Casimir bounds for Fe₃Cr as a centred triangle

Site 1 is Cr³⁺ (s = 3/2); sites 2, 3, 4 are Fe³⁺ (s = 5/2). H = Σ J Sᵢ·Sⱼ over 6 bonds (model values, cm⁻¹):
J = 20 on 1–2, 1–3, 1–4
J = 1 on 2–3, 2–4, 3–4
Bound E₀, the lowest of its 864 energies, by splitting H into solvable pieces.

Bounds are rounded outwards (lower ones down, upper ones up). Gaps come from the printed bounds.

If H is a sum of pieces, E₀ is at least the sum of their lowest eigenvalues. S(A) sums the spins on the sites A, so S(A)² = Σ s(s+1) + 2Σ Sᵢ·Sⱼ. Two such spins of sizes a and b, coupled to c (written a ⊗ b → c), have S(A)·S(B) = [c(c+1) − a(a+1) − b(b+1)]/2. Images are under the 6 symmetries generated by (3 4) and (2 3).

Minimizing each bond, E₀ ≥ −3×20×(3/2)×(5/2 + 1) − 3×(5/2)×(5/2 + 1) = −341.25. That would need S₂·S(1,3,4) = −5.25 − 2×8.75 = −22.75, below its minimum −18.75.

A star is a site with some of its neighbours. A linear program shares the couplings among stars:
  19.5 S₁·S(2,3,4) ≥ −19.5×(3/2)×(15/2 + 1) = −248.625
  0.5 S₂·S(1,3,4) ≥ −0.5×(5/2)×(13/2 + 1) = −9.375; likewise S₃·S(1,2,4) and S₄·S(1,2,3)
Pairs in several pieces get their full J: 19.5 + 0.5 = 20 on 1–2; 2×0.5 = 1 on 2–3 (and pairs equivalent by symmetry). So E₀ ≥ −248.625 − 3×9.375 = −276.75. No weights do better: ⟨Sᵢ·Sⱼ⟩ = −4.25 on 1–2, 1–3, 1–4; −7.25 on 2–3, 2–4, 3–4 obeys all such inequalities at this energy. But it makes S(1,2,3,4)² = 30 + 2×(−3×4.25 − 3×7.25) = −39, below its minimum 0.

Adding triangles and tetrahedra:
  19 S₁·S(2,3,4) ≥ −19×(3/2)×(15/2 + 1) = −242.25
  0.5 S(1,2,3,4)² ≥ 0
Pairs in several pieces get their full J: 19 + 1 = 20 on 1–2. Subtract the squares' s(s+1) terms, 0.5×3.75 + 1.5×8.75 = 15. So E₀ ≥ −242.25 − 15 = −257.25. Bicliques such as S(1,2)·S(3,4) gain nothing.

S(A)², S(B)² and S(A)·S(B) commute, so mixed pieces are solvable too, bonded or not:
  20 S₁·S(2,3,4) + 0.5 S(2,3,4)² is least at 3/2 ⊗ 15/2 → 6: 20×(−12.75) + 0.5×63.75 = −223.125
Subtract the squares' s(s+1) terms, 1.5×8.75 = 13.125. So E₀ ≥ −223.125 − 13.125 = −236.25.

Any state's mean energy bounds E₀ from above. A collinear state with 2, 3, 4 down frustrates 2–3, 2–4, 3–4 and gives −3×75 + 3×6.25 = −206.25. In a coupled state Sᵢ acts as gᵢS(A) (projection theorem), with g = 1 at first. Joining A to B adds the energy K times the product S(A)·S(B), where K = Σ J gᵢgⱼ over the bonds between them:
  Align S(2,3,4) to 15/2: g = 1/3, inner bonds 3×1×6.25 = 18.75.
  S₁ with S(2,3,4), 3/2 ⊗ 15/2 → 6: product (42 − 3.75 − 63.75)/2 = −12.75, K = 3×20×(1/3) = 20, energy −255.
So E₀ ≤ 18.75 − 255 = −236.25, with S = 6.

method | certified E₀ | relative gap to −236.25
6 bonds | ≥ −341.25 | 44%
+ 16 stars | ≥ −276.75 | 17%
+ 5 triangles and tetrahedra | ≥ −257.25 | 8.9%
+ 3 bicliques | ≥ −257.25 | 8.9%
1 piece as above | ≥ −236.25 | 0
SDP, ⟨O†O⟩ ≥ 0 for O linear in the spins (2 moments, <0.1 s) | ≥ −317.45 | 34%
SDP, O quadratic (8 moments, <0.1 s) | ≥ −236.2501 | <0.001%
collinear | ≤ −206.25 | 13%
coupled | ≤ −236.25 | 0

The bounds meet: E₀ = −236.25 cm⁻¹ exactly, and the coupled state minimizes every piece of the last split at once.